Anisotropic two-photon Rabi model with a Kerr term: fourth level of a sector

A doublet (σz = ±1, σ₊ = σ₋† = |↑⟩⟨↓|) couples to an untruncated oscillator a. In units of a's quantum,
H = a†a + 2.5σz + 0.1a†²a² + 0.2(a²σ₊ + a†²σ₋) + 0.3(a†²σ₊ + a²σ₋).
Enclose the fourth-lowest eigenvalue E among the states that H connects to |1,↓⟩ (one quantum).

Bounds are rounded outwards (lower ones down, upper ones up). Gaps come from the printed numbers.

a²σ₊ annihilates |1,↓⟩, and a†²σ₊ and a†²σ₋ alternately generate |1,↓⟩, |3,↑⟩, |5,↓⟩, |7,↑⟩, |9,↓⟩, …. In this chain d(n) = ⟨n|H|n⟩ and β(n) = ⟨n−1|H|n⟩², counting sites from 0.
|4j+1,↓⟩: d(2j) = (4j+1) − 2.5 + 0.1(4j+1)(4j) = 1.6j² + 4.4j − 1.5, β(2j) = 0.04(4j+1)(4j).
|4j+3,↑⟩: d(2j+1) = (4j+3) + 2.5 + 0.1(4j+3)(4j+2) = 1.6j² + 6j + 6.1, β(2j+1) = 0.09(4j+3)(4j+2).
Thus d = −1.5, 6.1, 4.5, 13.7, 13.7, 24.5, 26.1, 38.5, … and β = 0, 0.54, 0.8, 3.78, 2.88, 9.9, 6.24, 18.9, ….

For any weight q > 0, a link can lower the energy by at most qψ(n)² + (β/q)ψ(n−1)², by a completed square. So H ≥ diag R, with R(n) = d(n) − q(n) − β(n+1)/q(n+1) and q(0) = 0. For the tail, q(2j) = 4j+1 and q(2j+1) = 4j+3 give, for n ≥ 1,
R(2j) = 1.6j² + 4.4j − 1.5 − (4j+1) − 0.09(4j+2) = 1.6j² + 0.04j − 2.68,
R(2j+1) = 1.6j² + 6j + 6.1 − (4j+3) − 0.04(4j+4) = 1.6j² + 1.84j + 2.94.
Beyond site 7, R(n) ≥ R(8) = 23.08 ≥ x = 11.739, so there the pivots of H − x, eliminated inwards by p(n) = d(n) − x − β(n+1)/p(n+1), are at least q(n). From q(8) = 17, rounding down:
p(7): 26.761 − 10.88/17 → 26.121
p(6): 14.361 − 18.9/26.121 → 13.637
p(5): 12.761 − 6.24/13.637 → 12.303
p(4): 1.961 − 9.9/12.303 → 1.156
p(3): 1.961 − 2.88/1.156 → −0.531
p(2): −7.239 + 3.78/0.531 → −0.121
p(1): −5.639 + 0.8/0.121 → 0.972
p(0): −13.239 − 0.54/0.972 → −13.795
With three negative pivots, Sylvester's law of inertia allows at most three levels below x, so E ≥ 11.739.

Cutting the chain after site 7 can only raise each level (Ritz). At x = 11.741, rounding up:
p(7): 26.759 → 26.759
p(6): 14.359 − 18.9/26.759 → 13.653
p(5): 12.759 − 6.24/13.653 → 12.302
p(4): 1.959 − 9.9/12.302 → 1.155
p(3): 1.959 − 2.88/1.155 → −0.534
p(2): −7.241 + 3.78/0.534 → −0.162
p(1): −5.641 + 0.8/0.162 → −0.702
p(0): −13.241 + 0.54/0.702 → −12.471
Four are negative, so E < 11.741.

Likewise, with more digits and enough sites to converge, for levels 1 to 5:
level | uncoupled | lower | upper
1 | −1.5 | −1.5717 | −1.5716
2 | 4.5 | 3.7771 | 3.7772
3 | 6.1 | 6.4826 | 6.4827
4 | 13.7 | 11.7399 | 11.7400
5 | 13.7 | 15.1648 | 15.1649
Levels 2 and 3 stay at least 2.70 apart.

Levels 3 to 5 have the mean spacing D ≈ 4.34. Each row is a separate certificate, whose pivots keep more digits than the worked ones.
last site kept | lower (pivots) | upper (chain cut there) | gap/D | time
3 | 3.8 (tail) | 14.1 | 2.4 | 5 ms
4 | 11.67 | 12.24 | 0.13 | 4 ms
5 | 11.738 | 11.759 | 0.0048 | 4 ms
6 | 11.7391 | 11.7409 | 4.1e-4 | 4 ms
8 | 11.73992289 | 11.73992369 | 1.8e-7 | 4 ms
9 | 11.7399233447 | 11.7399233511 | 1.5e-9 | 5 ms
(tail): set by the least R further out.

The uncertified eigenvector's largest weights are 63.8% on |9,↓⟩, 29.6% on |7,↑⟩ and 4.2% on |11,↑⟩, with ⟨a†a⟩ ≈ 8.41 and ⟨σz⟩ ≈ −0.324.